Certifying the spin gap of a square pyramid in the Hubbard model

The five sites have one orbital each, and the eight bonds are 1–2–3–4–5, 1–4, 1–5, 2–5 and 3–5. The Hamiltonian is H = −t Σ hᵢⱼ + U Σ nᵢ↑nᵢ↓, where hᵢⱼ = Σσ (c†ᵢσ cⱼσ + h.c.) hops along a bond. Here t = 1 and U = 3, so energies are in units of t.

For six electrons in this finite lattice model, E(S) is the lowest energy with total spin S. Which spin lies lowest, and by how much?

Bounds are rounded outwards (lower ones down, upper ones up, after a tiny safety margin that can shift even round values). Gaps and percentages come from the rounded numbers.

The one-electron levels are −3.236, 0 (twice), 1.236 and 2, so six free electrons close a shell below a gap of 1.236.

S | multiplets | free electrons | E(S) ≤ (numerical eigenvector)
0 | 50 | −6.47 | −1.453
1 | 45 | −5.24 | −1.081
2 | 5 | −3.24 | −0.236

The trial states suggest Δ = E(1) − E(0) ≈ 0.372, but a positive lower bound on Δ needs a lower bound on E(1) above −1.453. We minimize ⟨H⟩ over moments for which ⟨A†B⟩ is a positive semidefinite matrix, and verify the dual solution in interval arithmetic. The sector enters as ⟨A†Z⟩ = 0 for Z = Σnᵢ − 6 and the total Sᶻ − S and S⁺, which annihilate a multiplet's top state. Operators that lead to an impossible sector are set to annihilate the state. Moments are averaged over the eight permutations of the sites that preserve H. Rung 0 draws A and B from 1, cᵢσ, nᵢ, nᵢ↑nᵢ↓, cᵢ↑cᵢ↓ and the spins Sᵢ, and each later rung adds a family, all together with adjoints, spin-rotated images and i ↔ j.

rung | added | moments | seconds | E(0) ≥ | E(1) ≥ | Δ ≥ | Δ ≤
0 | – | 23 and 39 | 0.07 | −3.001 | −2.237 | −0.784 | 1.920
1 | nᵢ↓cᵢ↑ on the 5 sites | 30 and 53 | 0.07 | −1.934 | −1.491 | −0.038 | 0.853
2 | Sᶻᵢcⱼ↑ + S⁻ᵢcⱼ↓ on the 8 bonds | 59 and 117 | 0.1 | −1.545 | −1.283 | 0.170 | 0.464
3 | Sᶻᵢcₖ↑ + S⁻ᵢcₖ↓ on the 2 pairs i, k two bonds apart | 66 and 137 | 0.2 | −1.489 | −1.190 | 0.263 | 0.408
4 | c†ᵢσ cⱼσ′ and cᵢσ cⱼσ′ on the 8 bonds | 84 and 177 | 0.2 | −1.486 | −1.150 | 0.303 | 0.405
5 | c†ⱼ↓cᵢ↑cᵢ↓ on the 8 bonds | 109 and 235 | 0.3 | −1.466 | −1.129 | 0.324 | 0.385
6 | nᵢcⱼ↑ on the 8 bonds | 147 and 312 | 0.6 | −1.457 | −1.101 | 0.352 | 0.376
7 | the spin-½ parts of c†cc, one factor per site, on the 10 connected triples | 181 and 408 | 2.5 | −1.454 | −1.082 | 0.371 | 0.373

Rung 2 is the first to prove Δ > 0, and the last bracket is 0.54% as wide as the expected gap. For the other spins, a certified diagonalization gives E(2) ≥ −0.237. So the ground state is a singlet, and these bounds put every other spin at least 0.371 higher. Here the sectors are small enough for verified Cholesky factorizations of H − E. With the numerical eigenvectors they give −1.4531 ≤ E(0) ≤ −1.4530 and −1.0818 ≤ E(1) ≤ −1.0817, so 0.3712 ≤ Δ ≤ 0.3714. The differences of each rung's two lower bounds, 0.443, 0.262, 0.299, 0.336, 0.337, 0.356 and 0.372 from rung 1 on, are only estimates. At rung 7, a rotation-invariant mixture with only ⟨S²⟩ ≥ 2 has 181 moments and gives E(1) ≥ −1.093, a loss of 0.011. Keeping Sᶻ = 1 but dropping the condition on S⁺ gives −1.082, with no loss at these digits.

Some uncertified moments at rung 7, beside the symmetry-averaged trial states', are:

moment | S = 0, optimum | S = 0, trial | S = 1, optimum | S = 1, trial
⟨Sᶻ₁⟩ | 0.000 | 0.000 | 0.162 | 0.162
⟨Sᶻ₅⟩ | 0.000 | 0.000 | 0.353 | 0.353
⟨h₁₂⟩ | 0.527 | 0.527 | 0.730 | 0.730
⟨h₁₅⟩ | 0.905 | 0.905 | 0.469 | 0.469
electrons per orbital at −3.236 | 1.945 | 1.945 | 1.967 | 1.967
electrons per orbital at 0.000 | 1.853 | 1.853 | 1.448 | 1.448
electrons per orbital at 1.236 | 0.168 | 0.168 | 0.921 | 0.921
electrons per orbital at 2.000 | 0.180 | 0.180 | 0.216 | 0.216

For other values of U the first rungs give these lower bounds on Δ.

U | E(0) ≤ | E(1) ≤ | difference | rung 1 | rung 2 | rung 3 | rung 4 | rung 5 | rung 6 | rung 7
−8 | −26.024 | −20.030 | 5.994 | 5.438 | 5.591 | 5.679 | 5.769 | 5.860 | 5.956 | 5.993
−2 | −10.638 | −8.619 | 2.019 | 1.771 | 1.852 | 1.899 | 1.960 | 1.988 | 2.011 | 2.018
1 | −4.625 | −3.735 | 0.890 | 0.798 | 0.824 | 0.854 | 0.882 | 0.887 | 0.888 | 0.889
2 | −2.954 | −2.359 | 0.595 | 0.356 | 0.446 | 0.517 | 0.559 | 0.574 | 0.586 | 0.594
4 | −0.092 | 0.125 | 0.217 | −0.327 | −0.017 | 0.084 | 0.122 | 0.145 | 0.185 | 0.216
8 | 4.608 | 4.568 | −0.040 | −0.846 | −0.331 | −0.229 | −0.185 | −0.162 | −0.110 | −0.041
16 | 13.011 | 12.861 | −0.150 | −1.099 | −0.499 | −0.395 | −0.339 | −0.304 | −0.260 | −0.151